A four-state model of the spatial extent of FCO⁺, bounded by hand

FCO⁺ is linear, in the order F–C–O along z. It has F–C = 1.20 Å and C–O = 1.12 Å. Take the Coulomb Hamiltonian Ĥ of 6 electrons (16 more are frozen) in 9 orbitals: 7σ² 2π⁴ of Hartree–Fock (RHF) in cc-pVDZ, and the span of their 6 most occupied MP2 natural virtuals. A is the spatial extent, Σr² over the 6 active electrons, about the centre of nuclear charge (in a₀²).

Keep only the RHF determinant Φ and the normalized parts 2π² → 3π² of ĤΦ, 2π → 3π of AΦ and 7σ 2π → 3π 8σ of ĤΦ. In that order, rounding defines a finite model. With rows separated by semicolons, the energy above Φ's, in 0.01 Eh, is
H = [0, 35, 0, 32; 35, 175, −8, 37; 0, −8, 101, −2; 32, 37, −2, 244],
and A = 39.232 + 0.1B, with
B = [0, 0, 25, 0; 0, −29, 30, 0; 25, 30, −15, 2; 0, 0, 2, −35].
Enclose ⟨B⟩ in the lowest eigenvector ψ of H, whose eigenvalue is E₀. Bounds are rounded outwards.

The bounds on s² and 2sΔ, and the second proof's energy U, are rounded up before they are used. Widths and the percentage come from the printed numbers.

Without its first row and column, H has Gershgorin discs that start at 175 − 8 − 37 = 130, 101 − 8 − 2 = 91 and 244 − 37 − 2 = 205. By interlacing, its second eigenvalue is at least β = 91. The discs of B give −72 ≤ B ≤ 42. A trial vector with mean energy U and variance σ² is within an angle of ψ whose sine s obeys s² ≤ σ²/(σ² + (β − U)²). If B has mean b and variance Δ² in it, splitting ψ along and across it gives b − 2sΔ − s²(b + 72) ≤ ⟨B⟩ ≤ b + 2sΔ + s²(42 − b).

Φ itself has U = b = 0, σ² = 35² + 32² = 2249 and Δ² = 25² = 625. So s² ≤ 2249/(2249 + 91²) ≈ 0.214, 2sΔ ≤ 23.2, and ⟨B⟩ lies in [−39, 33].

First-order perturbation theory gives (1, −35/175, 0/101, −32/244), and 20 times that rounds to v = (20, −4, 0, −3). Then v·v = 425, Hv = (−236, −111, 38, −240) and Bv = (0, 116, 374, 105), so U = −3556/425 ≈ −8.3671, σ² = 127061/425 − U² ≈ 228.96, b = −779/425 ≈ −1.833 and Δ² = 164357/425 − b² ≈ 383.4. So s² ≤ 228.96/(228.96 + 99.367²) ≈ 0.0227, 2sΔ ≤ 5.90, and ⟨B⟩ lies in [−10, 6].

Correcting each entry but the first by its residual over H_ii − U gives (20, −4 + 144.5/183.4, −38/109.4, −3 + 265.1/252.4), and 5 times that rounds to v = (100, −16, −2, −10). Then v·v = 10360, Hv = (−880, 346, −54, 172) and Bv = (−50, 404, 2030, 346), so U = −95148/10360 ≈ −9.18417, σ² = 926616/10360 − U² ≈ 5.0927, b = −18984/10360 ≈ −1.832 and Δ² = 4406332/10360 − b² ≈ 422.0. So s² ≤ 5.0927/(5.0927 + 100.184²) ≈ 0.000508, 2sΔ ≤ 0.926, and ⟨B⟩ lies in [−2.8, −0.8].

A second proof needs no gap. If H + λB − L is positive, its mean in ψ gives λ⟨B⟩ ≥ L − E₀ ≥ L − U, with U = −9.184 from the last v. Each L is just under the lowest eigenvalue of H + λB, found numerically, at the best of 12 round λ of each sign. For λ = 0.1 and L = −9.416 that matrix is [9.416, 35, 2.5, 32; 35, 181.516, −5, 37; 2.5, −5, 108.916, −1.8; 32, 37, −1.8, 249.916]. Eliminating from the last row up, exactly but shown rounded, leaves [5.3186, 30.2624, 2.7305; 30.2624, 176.0382, −4.7335; 2.7305, −4.7335, 108.903], then [5.2502, 30.3811; 30.3811, 175.8324], and finally 5.2502 − 30.3811²/175.8324 ≈ 0.0008. All pivots are positive, so ⟨B⟩ ≥ (−9.416 + 9.184)/0.1 = −2.32.

For λ = −0.1 and L = −9.077 that matrix is [9.077, 35, −2.5, 32; 35, 186.977, −11, 37; −2.5, −11, 111.577, −2.2; 32, 37, −2.2, 256.577]. Eliminating from the last row up, exactly but shown rounded, leaves [5.086, 30.3854, −2.2256; 30.3854, 181.6414, −10.6827; −2.2256, −10.6827, 111.5581], then [5.0416, 30.1723; 30.1723, 180.6184], and finally 5.0416 − 30.1723²/180.6184 ≈ 0.001. All pivots are positive, so ⟨B⟩ ≤ (−9.077 + 9.184)/(−0.1) = −1.07.

The second proof's interval is 1.6 times narrower than the first proof's best. Together they put ⟨B⟩ in [−2.32, −1.07], and this model's ⟨A⟩ in [39, 39.125] a₀². Diagonalization (uncertified) gives E₀ = −9.209, a second eigenvalue of 100.2 against β = 91, and ⟨B⟩ = −1.697, of whose size the width is 74%. With all ¹A₁ states of these orbitals, ⟨A⟩ would be 39.04; the bounds cover neither the truncation nor the rounding.